Spin-3/2 Ising model on the lattice of corner-sharing octahedra, with J₁, J₂ and D

The infinite lattice of corner-sharing octahedra consists of the integer points (x, y, z) with exactly one odd coordinate, with metric R² = x² + y² + z². Each site has a doubled spin S = ±1 or ±3, and H = Σ J SᵢSⱼ + Σ D Sᵢ², counting each pair once, with couplings labelled by symmetry class.

class | R² | example | pairs per site
1 | 2 | (1,0,0) to (0,1,0) | 4
2 | 4 | (0,1,0) to (2,1,0), ends share 2 class-1 neighbours | 2

Bound the ground-state energy per site, E₀, for (J₁, J₂, D) = (5, −1, 3), (3, 1, −1), (2, 1, 3) and (3, 1, 7).

With spatial averages Q = ⟨S²⟩ and C = ⟨SᵢSⱼ⟩, the energy per site is E = 4J₁C₁ + 2J₂C₂ + DQ. An inequality that holds in every state of a small cluster can be averaged over all the cluster's symmetry images. That makes it a linear constraint on these moments in any configuration, periodic or not. Below, a, b, c, … are the values on a cluster's sites, in order, and brackets give the classes of their pairs. Each step adds a constraint that the last optimum violates, and minimizes E again. The steps were picked from a wider search, with the final certificate known.

For (5, −1, 3), E = 3Q + 20C₁ − 2C₂. Term by term, E ≥ −195 at the moments (Q, C₁, C₂) = (1, −9, 9).
On the pair a (1,0,0), b (0,1,0) [in class 1], ⟨(a+b)²⟩ = 2Q + 2C₁, so L₁ = Q + C₁ ≥ 0. It was −8 at the last optimum; now linear programming gives E ≥ −171 at (9, −9, 9).
On the equilateral triangle a (1,0,0), b (0,1,0), c (0,0,1) [all pairs in class 1], ⟨(a+b+c)²⟩ = 3Q + 6C₁ ≥ 1, as the sum is odd, so L₂ = −1 + 3Q + 6C₁ ≥ 0. It was −28; now E ≥ −233/3 at (9, −13/3, 9).
On the sites of L₂, ab + ac + bc ≥ −9 in all 4³ states, so L₃ = 3 + C₁ ≥ 0. It was −4/3; now E ≥ −59 at (19/3, −3, 9).
On (0,1,0), (2,1,0) [in class 2], ⟨(a−b)²⟩ = 2Q − 2C₂, so L₄ = Q − C₂ ≥ 0. It was −8/3; now E ≥ −161/3 at (19/3, −3, 19/3).
The certificate is E + 161/3 = (1/3)L₂ + 18L₃ + 2L₄, in which no term is negative. From above, a search of periodic cells suggests S = −3 at (0,0,1); S = +3 at (0,1,0); otherwise S = −1, with periods (2,0,0), (0,2,0), (0,0,2) (3-site cell). Per cell SᵢSⱼ sums to −36 over 12 and 38 over 6 pairs, which matches the optimum, so E₀ = −161/3.
Relative to the ordering energy (a uniformly random configuration’s energy minus this one’s), 15 + 161/3 = 206/3, the gap went 206%, 171%, 35%, 7.8%, 0, and dropping one constraint reopens it to 4.9% (L₂), 35% (L₃) or 7.8% (L₄). For general couplings the multipliers are (2J₂ + D)/3 on L₂, 4J₁ − 4J₂ − 2D on L₃ and −2J₂ on L₄. Varying D alone, the proof holds for 2 ≤ D ≤ 12. Below 2 the structure is beaten by S = +3 where y ≡ 1 mod 2; otherwise S = −3 (3-site cell), with moments (9, −3, 9).

For (3, 1, −1), E = −Q + 12C₁ + 2C₂. With L₁ to L₄, E ≥ −63 at (9, −3, −9).
On (1,0,0), (0,1,0), (2,1,0) [ab, ac in class 1; bc in 2], (a+b+c)² ≥ 1 gives L₅ = −1 + 3Q + 4C₁ + 2C₂ ≥ 0. It was −4; now E ≥ −59 at (9, −3, −7).
On the square a (1,0,0), b (0,1,0), c (2,1,0), d (1,2,0) [ab, ac, bd, cd in 1; ad, bc in 2], ⟨(a+b+c+d)²⟩ = 4Q + 8C₁ + 4C₂, so L₆ = Q + 2C₁ + C₂ ≥ 0. It was −4; now E ≥ −51 at (9, −3, −3).
The certificate is E + 51 = 8L₃ + 2L₆ + 3(9 − Q). Take S = −3 at (0,1,0), (0,3,0), (0,0,1), (1,0,2), (1,2,2), (0,0,3); otherwise S = +3, with periods (2,2,0), (2,−2,0), (2,0,4) (12-site cell). Per cell SᵢSⱼ sums to −144 over 48 and −72 over 24 pairs, which matches the optimum, so E₀ = −51.
Relative to the ordering energy, −5 + 51 = 46, the gap went 26%, 17%, 0, and dropping one constraint reopens it to 23% (L₃) or 17% (L₆). As C₂ = −3 − 2L₃ + L₆ + (9 − Q), any configuration within ε of E₀ has −3 − (1/4)ε ≤ C₂ ≤ −3 + (1/2)ε.

For (2, 1, 3), E = 3Q + 8C₁ + 2C₂. With L₁ to L₆, E ≥ −17/3 at (19/3, −3, −1/3).
The certificate is E + 17/3 = (1/3)L₂ + 2L₃ + 2L₆. Take S = −1 at (0,0,−1), (0,0,1); S = +1 at (0,2,1), (0,0,3); S = −3 at (0,1,0), (0,3,0), (1,0,2), (1,2,2); otherwise S = +3, with periods (2,2,0), (2,−2,0), (2,0,4) (12-site cell). Per cell SᵢSⱼ sums to −144 over 48 and −8 over 24 pairs, which matches the optimum, so E₀ = −17/3.
Relative to the ordering energy, 15 + 17/3 = 62/3, dropping one constraint reopens the gap to 16% (L₂), 13% (L₃) or 26% (L₆). The simpler choice of S = −1 where x + y − z ≡ 1 mod 4; otherwise S = +1 (6-site cell) has moments (1, 0, −1), so the certificate's nonzero terms are L₂ = 2 and L₃ = 3, and it lies (1/3)·2 + 2·3 = 20/3 above the lower bound.

For (3, 1, 7), E = 7Q + 12C₁ + 2C₂. With L₁ to L₆, E ≥ 7/3 at (1, −1/3, −1/3).
The certificate is E − 7/3 = (4/3)L₂ + 2L₆ + (−1 + Q). Take S = −1 at (0,0,−1), (0,1,0), (0,3,0), (0,0,1), (1,0,2), (1,2,2); otherwise S = +1, with periods (2,2,0), (2,−2,0), (2,0,4) (12-site cell). Per cell SᵢSⱼ sums to −16 over 48 and −8 over 24 pairs, which matches the optimum, so E₀ = 7/3.
Relative to the ordering energy, 35 − 7/3 = 98/3, dropping one constraint reopens the gap to 35% (L₂). Dropping just L₆ costs nothing. For general couplings the multipliers are (2J₁ − 2J₂)/3 on L₂, 2J₂ on L₆ and D − 2J₁ on (−1 + Q). Varying D alone, the proof holds for D ≥ 6. Below 6 the structure is beaten by S = −1 at (0,0,−1), (0,0,1); S = +1 at (0,2,1), (0,0,3); S = −3 at (0,1,0), (0,3,0), (1,0,2), (1,2,2); otherwise S = +3, with periods (2,2,0), (2,−2,0), (2,0,4) (12-site cell), with moments (19/3, −3, −1/3).

The searches whose results were kept took 0.3 s.